Nine impenetrable particles of unequal masses

Point particles of masses 1, 4, 1, 2, 4, 4, 1, 1 and 4 keep that order in a hard box of length 1. H = −Σ(1/mᵢ)∂ᵢ², and ψ vanishes at every contact, so this is a billiard in a 9-simplex. Bound its ground energy E, in units of π².

Bounds are rounded outwards (lower ones down, upper ones up). Percentages come from the printed bounds.

Equal masses m are free fermions with E = 285/m, and adding mass lowers E, so 285/4 ≤ E ≤ 285.

Let s₀, …, s₉ be the gaps. Their product φ is positive, and its local energy Hφ/φ, whose minimum is a lower bound (Barta), is 2/(s₀s₁) + 1/(2s₁s₂) + 2/(s₂s₃) + 1/(s₃s₄) + 1/(2s₄s₅) + 1/(2s₅s₆) + 2/(s₆s₇) + 2/(s₇s₈) + 1/(2s₈s₉). Apply AM–GM with the weights (8, 2, 7, 4, 3, 3, 6, 6, 4)/43. The resulting monomial is least at s = (8, 10, 9, 11, 7, 6, 9, 12, 10, 4)/86, so π²E ≥ 8×43³/(4⁴·6¹⁸·7¹⁴·8²²·9¹⁸·10²⁰·11¹¹·12¹⁸·16⁴)^(1/43), or E ≥ 98.97.

Dropping the kinetic energy of every (k + 1)-th particle turns it into a wall that may stand anywhere. A block between walls costs e/length², and by Hölder the blocks together cost at least (Σ∛e)³. Unequal blocks are triangles and tetrahedra, certified by finite elements. Their e and all cube roots are rounded down.

k | frozen particles | blocks' masses and e | cost
1 | 1, 3, 5, 7, 9 | (4) 1/4; (2) 1/2; (4) 1/4; (1) 1 | (0.629 + 0.793 + 0.629 + 1)³ ≥ 28.40
1 | 2, 4, 6, 8 | (1) 1; (1) 1; (4) 1/4; (1) 1; (4) 1/4 | (1 + 1 + 0.629 + 1 + 0.629)³ ≥ 77.19
2 | 1, 4, 7 | (4, 1) 2.812; (4, 4) 5/4; (1, 4) 2.812 | (1.411 + 1.077 + 1.411)³ ≥ 59.27
2 | 2, 5, 8 | (1) 1; (1, 2) 3.643; (4, 1) 2.812; (4) 1/4 | (1 + 1.538 + 1.411 + 0.629)³ ≥ 95.94
2 | 3, 6, 9 | (1, 4) 2.812; (2, 4) 1.821; (1, 1) 5 | (1.411 + 1.221 + 1.709)³ ≥ 81.80
3 | 1, 5, 9 | (4, 1, 2) 7.369; (4, 1, 1) 9.474 | (1.945 + 2.115)³ ≥ 66.92
3 | 2, 6 | (1) 1; (1, 2, 4) 7.518; (1, 1, 4) 9.474 | (1 + 1.958 + 2.115)³ ≥ 130.5
3 | 3, 7 | (1, 4) 2.812; (2, 4, 4) 4.581; (1, 4) 2.812 | (1.411 + 1.660 + 1.411)³ ≥ 90.03
3 | 4, 8 | (1, 4, 1) 10.34; (4, 4, 1) 6.327; (4) 1/4 | (2.178 + 1.849 + 0.629)³ ≥ 100.9

Each particle moves in k of its k + 1 rows, so E ≥ 28.40 + 77.19 ≥ 105.5, E ≥ (59.27 + 95.94 + 81.80)/2 ≥ 118.5 and E ≥ (66.92 + 130.5 + 90.03 + 100.9)/3 ≥ 129.4. From above, try Πsᵃ, with a power a for each gap.

gap | adjacent Σ1/m | a | Σ(1/m)/(2a − 1) | mean s
s₀ | 1 | 3/2 | 1/2 | 4/39 = 0.103
s₁ | 1 + 1/4 = 5/4 | 3/2 | 5/8 | 4/39 = 0.103
s₂ | 1/4 + 1 = 5/4 | 3/2 | 5/8 | 4/39 = 0.103
s₃ | 1 + 1/2 = 3/2 | 7/4 | 3/5 | 4.5/39 = 0.115
s₄ | 1/2 + 1/4 = 3/4 | 5/4 | 1/2 | 3.5/39 = 0.090
s₅ | 1/4 + 1/4 = 1/2 | 5/4 | 1/3 | 3.5/39 = 0.090
s₆ | 1/4 + 1 = 5/4 | 3/2 | 5/8 | 4/39 = 0.103
s₇ | 1 + 1 = 2 | 7/4 | 4/5 | 4.5/39 = 0.115
s₈ | 1 + 1/4 = 5/4 | 3/2 | 5/8 | 4/39 = 0.103
s₉ | 1/4 | 1 | 1/4 | 3/39 = 0.077

With Σ(2a + 1) = 39 and the fourth column's sum, Dirichlet's integral gives π²E ≤ 38×37×(329/60)/4. A polynomial factor improves on it:

degree | terms | E ≤ | excess over 130.5 | time
0 | 1 | 195.3 | 50% | 9 ms
1 | 10 | 191.8 | 47% | 8 ms
2 | 55 | 177.0 | 36% | 10 ms
3 | 220 | 172.8 | 32% | 0.1 s

So 130.5 ≤ E ≤ 172.8, where the lower bound is the cost of freezing particles 2 and 6, since each row is a bound by itself. The last trial state has the mean gaps (0.098, 0.105, 0.106, 0.115, 0.090, 0.081, 0.107, 0.125, 0.107, 0.066).